Contact forces on a line: energy bounds for AAB, AAC and AABC with masses 4 : 1 : 1

Particles on a continuous line, at zero total momentum, have H = Σpᵢ²/2mᵢ − Σgᵢⱼ δ(xᵢ − xⱼ), with ħ = 1, masses m_A = 4, m_B = 1 and m_C = 1, and couplings g_AA = 3, g_AB = 3, g_AC = 4 and g_BC = 1. Like particles are bosons. Bound the bottom E of the spectrum of AAB, AAC and AABC, and test its stability.

Bounds given as decimals are rounded outwards (lower ones down, upper ones up), and decimal values of ε down. Percentages come from the printed numbers.

Pairs. If the kinetic energy is shared out as Σaᵢⱼpᵢⱼ², with pᵢⱼ conjugate to xᵢ − xⱼ, each attractive pair contributes at least −g²/4a. With μ the reduced mass, the naive a = 1/[2μ(N − 1)], for N particles, drops the pairs' overall motion, and Hall and Post's a = (mᵢ + mⱼ)/(2μΣm) does not. Their optimized version also mixes spectators' momenta into each pᵢⱼ (particles are numbered alphabetically). Percentages are gaps to the best upper bound, relative to its size.
For AAB, the attractive pairs AA and AB get a = (1/8, 5/16) and E ≥ −18 + 2 × (−36/5) = −162/5 (54%), or a = (2/9, 25/72) and E ≥ −81/8 + 2 × (−162/25) ≥ −23.09 (9.8%). Optimizing gained nothing, once the mixing was rounded to simple fractions.
For AAC, the attractive pairs AA and AC get a = (1/8, 5/16) and E ≥ −18 + 2 × (−64/5) = −218/5 (49%), or a = (2/9, 25/72) and E ≥ −81/8 + 2 × (−288/25) ≥ −33.17 (13%). With p₁₂ = (p₁ − p₂)/2 and p₁₃ = (p₁ − p₃)/2 + (1/4)p₂, the shares can be a = (0.2040, 0.3673), rounded down, and E ≥ −32.81 (12%).
For AABC, the attractive pairs AA, AB, AC and BC get a = (1/12, 5/24, 5/24, 1/3) and E ≥ −27 + 2 × (−54/5) + 2 × (−96/5) − 3/4 = −351/4 (97%), or a = (1/5, 5/16, 5/16, 1/5) and E ≥ −45/4 + 2 × (−36/5) + 2 × (−64/5) − 5/4 = −105/2 (18%). With p₁₂ = (p₁ − p₂)/2, p₁₃ = (p₁ − p₃)/2 + (6/19)p₂ + (13/38)p₄, p₁₄ = (p₁ − p₄)/2 + (1/4)p₂ + (2/7)p₃ and p₃₄ = (p₃ − p₄)/2 − (5/54)(p₁ + p₂), the shares can be a = (0.18482, 0.31155, 0.35222, 0.12323), rounded down, and E ≥ −51.36 (15%).

Orderings. Cut space into the orderings of the particles, and split each contact's g into shares y and y′ for the two orderings that meet there. In one ordering, give the particles numbers u that step up by y from left to right. Completing the squares |∂ᵢΨ + 2mᵢuᵢΨ|², with Σmu shifted to 0, absorbs those shares and leaves the energy ε = −2[Σmu² − (Σmu)²/Σm], so E ≥ min ε. One choice is y = g/2. Another is Barta's, 2mᵢuᵢ = −∂ᵢ ln ψ for ψ = exp(−Σκᵢⱼ|xᵢ − xⱼ|) with κ = μg, and then ε is ψ's local energy. Mirror images are counted together.
For AAB, κ = 6 (AA) and 12/5 (AB).
ordering | ε for y = g/2 | 2mu from ψ | its ε
AAB | −18 | −42/5, 18/5, 24/5 | −549/25
ABA | −36 | −42/5, 0, 42/5 | −441/25
Halving is limited by ABA, where u = (0, 3/2, 3) and E ≥ −2[153/4 − (27/2)²/9] = −36 (71%). Barta's choice is limited by AAB, and gives E ≥ −549/25 (4.5%).
For AAC, κ = 6 (AA) and 16/5 (AC).
ordering | ε for y = g/2 | 2mu from ψ | its ε
AAC | −202/9 | −46/5, 14/5, 32/5 | −801/25
ACA | −64 | −46/5, 0, 46/5 | −529/25
Halving is limited by ACA, where u = (0, 2, 4) and E ≥ −2[68 − 18²/9] = −64 (118%). Barta's choice is limited by AAC, and gives E ≥ −801/25 (9.2%).
For AABC, κ = 6 (AA), 12/5 (AB), 16/5 (AC) and 1/2 (BC).
ordering | ε for y = g/2 | 2mu from ψ | its ε
AABC | −117/4 | −58/5, 2/5, 43/10, 69/10 | −49.89
AACB | −761/20 | −58/5, 2/5, 59/10, 53/10 | −48.29
ABAC | −1161/20 | −58/5, −1/2, 26/5, 69/10 | −44.13
ABCA | −1289/20 | −58/5, −1/2, 1/2, 58/5 | −33.89
ACAB | −1721/20 | −58/5, −1/2, 34/5, 53/10 | −36.77
BAAC | −171/5 | −53/10, −34/5, 26/5, 69/10 | −47.01
Halving is limited by ACAB, where u = (0, 2, 4, 11/2) and E ≥ −2[393/4 − (47/2)²/10] = −1721/20 (93%). Barta's choice is limited by AABC, and gives E ≥ −49.89 (12%).

Best shares. Maximizing min ε, with y + y′ ≥ g at each contact, is a convex problem, whose solution is rounded here. The last column compares its multipliers with the orderings' probabilities in the best one-term trial state, each rounded so that they add up to 1. For AAB:
ordering | y | ε | probability
AAB | 1.5, 1.853 | −21.05 | 0.799 / 0.783
ABA | 1.147, 1.147 | −21.05 | 0.201 / 0.217
So E ≥ −21.05, and with six decimals in y, E ≥ −21.047 (0.12%, 0.05 s).
For AAC:
ordering | y | ε | probability
AAC | 1.5, 2.643 | −29.47 | 0.783 / 0.757
ACA | 1.357, 1.357 | −29.47 | 0.217 / 0.243
So E ≥ −29.47 (0.44%, <0.01 s).
For AABC:
ordering | y | ε | probability
AABC | 1.5, 1.937, 1.178 | −44.74 | 0.157 / 0.145
AACB | 1.5, 2.679, −0.178 | −44.73 | 0.195 / 0.181
ABAC | 1.229, 1.063, 2.491 | −44.72 | 0.130 / 0.133
ABCA | 1.325, 0.5, 1.509 | −44.74 | 0.063 / 0.073
ACAB | 1.346, 1.321, 1.675 | −44.73 | 0.153 / 0.166
BAAC | 1.771, 1.5, 2.654 | −44.73 | 0.302 / 0.302
So E ≥ −44.74, and with six decimals in y, E ≥ −44.73 (0.25%, 0.03 s).

Upper bounds. The state exp(−Σ c × gap between neighbours) is continuous if each rate c depends only on the two groups that the gap separates, and an ordering then has weight Π1/c, as does its mirror image.
For AAB, ψ has c = 42/5 (A|AB) and 24/5 (B|AA), and the weighted mean of its ε gives E ≤ −21. Rates (8.5, 4.7) give −21.014, and a sum of six such terms gives −21.022 (0.2 s).
For AAC, ψ has c = 46/5 (A|AC) and 32/5 (C|AA), and the weighted mean of its ε gives E ≤ −29.23. Rates (9.5, 6.1) give −29.31, and a sum of six such terms gives −29.34 (0.2 s).
For AABC, ψ has c = 58/5 (A|ABC), 53/10 (B|AAC), 69/10 (C|AAB), 56/5 (AA|BC) and 121/10 (AB|AC), and the weighted mean of its unrounded ε gives E ≤ −44.48. Rates (12, 5.3, 6.6, 11, 12) give −44.49, and a sum of six such terms gives −44.62 (1.2 s).

Result. The same method bounds the fragments, whose energies are the break-up thresholds. For AAB, −21.047 ≤ E ≤ −21.022. The thresholds obey E(AA) ≥ −9 and E(AB) ≥ −18/5, so AAB is stable by at least 12. For AAC, −29.47 ≤ E ≤ −29.34. The thresholds obey E(AA) ≥ −9 and E(AC) ≥ −32/5, so AAC is stable by at least 20. For AABC, −44.73 ≤ E ≤ −44.62. The thresholds obey E(AAC) ≥ −29.47, E(AAB) ≥ −21.05, E(ABC) ≥ −11.68 and E(AC) + E(AB) ≥ −10.00, and the rest are no lower than the last, so AABC is stable by at least 15.